The C7–C8 spin correlation in triplet cyclooctatetraene from energy bounds alone

Cyclooctatetraene, C₈H₈, is the planar ring CH–CH–CH–CH–CH–CH–CH–CH, numbered 1 to 8 in that order. The ring atoms lie on a circle in the yz plane, with z pointing from its centre to C1 and numbers increasing from +z towards +y, and outside bonds are radial. Its bonds, and their symmetric copies, are C1–C2 = 1.41 and C–H = 1.09 Å. Ĥ is the Coulomb Hamiltonian of 8 π electrons (48 more are frozen) in 8 orbitals: π₁² π₂² π₃² π₄¹ π₅¹ of Hartree–Fock (ROHF) in cc-pVDZ, and the 3 virtual π combinations closest to the STO-3G space. Its rounded integrals define a finite-basis problem, not the continuum one. Energies are in mEh, with totals counted from E(ROHF) = −307.506 Eh. The spin-averaged Fock levels are π₁ −481, π₂ −394, π₃ −394, π₄ −114, π₅ −114, π₆ 315, π₇ 315 and π₈ 462. Percentages are uncertified weights of vectors in excitations i → a of the ROHF determinant (only the largest are listed).

ψ is the lowest of 600 ³B₃g states (in D₂h), and A is the C7–C8 spin correlation, the scalar product of the π spins on the two atoms, averaged over its D₂h images. Operators are projected on these states. Atomic orbitals are the valence STO-3G functions, projected on the active orbitals and Löwdin-orthogonalized. Enclose ⟨A⟩ in ψ from the concavity of the lowest energy of Ĥ + λA, using a sharp floor under the second level and these trial states, found anew at each λ in fixed orbitals: configuration interaction truncated by excitation rank. Bounds are rounded outwards. Widths are taken from the printed bounds; other table entries, intermediate steps and diagnostics use unrounded values.

As exceptions, the worked example's bounds on ⟨A⟩, its δ, each λ* and ratios quoted in the text come from the printed numbers. The Ritz bound U is rounded up, and Temple's L down.

The ROHF value is −0.121. A's spectrum lies between A₋ = −0.5 and A₊ = 0.25. With ψ as a trial state, the lowest ³B₃g level of Ĥ + λ(A + 0.12) obeys E₀(λ) ≤ E₀(0) + λ(⟨A⟩ + 0.12). So ⟨A⟩ is enclosed by a Ritz bound U ≥ E₀(0) and Temple's L = E − σ²/(β − E) ≤ E₀(±λ), where E and σ are a trial state's mean energy and spread. β is the second level (at λ = 0, 59% π₁ → π₅) rounded down, and is proved by an untimed Cholesky factorization after lifting the lowest state. λ is in mEh.

CISDT (300 functions) has U = −90.7. At λ = 500, L = −144.23 − 86.508²/(101 + 144.23) ≈ −174.8, so ⟨A⟩ ≥ −0.12 + (−174.8 + 90.7)/500 ≈ −0.29. At λ = −500, L = −74.49 − 35.744²/(94 + 74.49) ≈ −82.1, so ⟨A⟩ ≤ −0.12 + (−90.7 + 82.1)/500 ≈ −0.13.
λ | E | σ | β | L | ⟨A⟩
−2000 | −225.0 | 120 | −173 | −503.4 | ≤ 0.09
−1000 | −95.8 | 40.2 | 52 | −106.8 | ≤ −0.10
−500 | −74.5 | 35.7 | 94 | −82.1 | ≤ −0.13
−200 | −79.5 | 41.9 | 100 | −89.3 | ≤ −0.12
−100 | −84.3 | 45.8 | 101 | −95.7 | ≤ −0.07
0 | −90.8 | 50.5 | 101 | −104.1 | –
100 | −98.7 | 56.2 | 102 | −114.5 | ≥ −0.36
200 | −108.2 | 62.7 | 102 | −126.9 | ≥ −0.31
500 | −144.2 | 86.5 | 101 | −174.8 | ≥ −0.29
1000 | −225.2 | 136 | 90 | −284.3 | ≥ −0.32
2000 | −435.4 | 255 | −70 | −613.1 | ≥ −0.39

Summed over excited states, the uncertified curvature −E₀″(0) is χ = 2×0.0927²/194 (59% π₁ → π₅) + 2×0.0705²/384 (28% π₂ → π₆) + 2×0.0531²/881 (13% π₂ π₃ → π₆ π₇) + 2×0.0455²/899 (14% π₂ π₃ → π₆ π₇) + … ≈ 0.000161. If the uncertainty δ = U − L(0) = 13.4 and χ stayed constant, ±λ would give a width of 2δ/λ + χλ, which is least, 0.13, at λ* = √(26.8/0.000161) ≈ 410. Of the actual 0.16, rounding aside, about 52% comes from curvature, 43% from the errors of L and the rest from the error of U. Upper bounds E cannot replace L: doing so at λ = ±20 would claim [−0.1937, −0.1906], and miss the true −0.1954.

For each trial space, trying round λ in a range set by λ*, the excitation gap and A's spread, and with the width in units of 0.0744, the distance from ROHF's −0.1210 to the uncertified true −0.1954:
trial | dimension | ms each | δ | λ* | best λ tried | lower | upper | width
ROHF | 1 | <0.1 | 580 | 2700 | ±1000 | A₋ | A₊ | 10
CIS | 12 | 0.3 | 330 | 2000 | ±1000 | A₋ | A₊ | 10
CISD | 90 | 0.6 | 45 | 750 | 1000, −500 | −0.38 | −0.08 | 4.0
CISDT | 300 | 4 | 13 | 410 | ±500 | −0.29 | −0.13 | 2.2
CISDTQ | 508 | 13 | 1.2 | 120 | ±100 | −0.218 | −0.177 | 0.55
CISDTQ5 | 591 | 19 | 0.088 | 33 | ±50 | −0.202 | −0.189 | 0.17

From CISDT to CISDTQ5, δ shrinks 150-fold and the width 12-fold. The ROHF value, −0.12098, is first excluded by CISDT, and CISDTQ5 proves that correlation in this space lowers ⟨A⟩ by 0.068 to 0.082. ⟨A⟩ is negative, as CISD is the first to prove.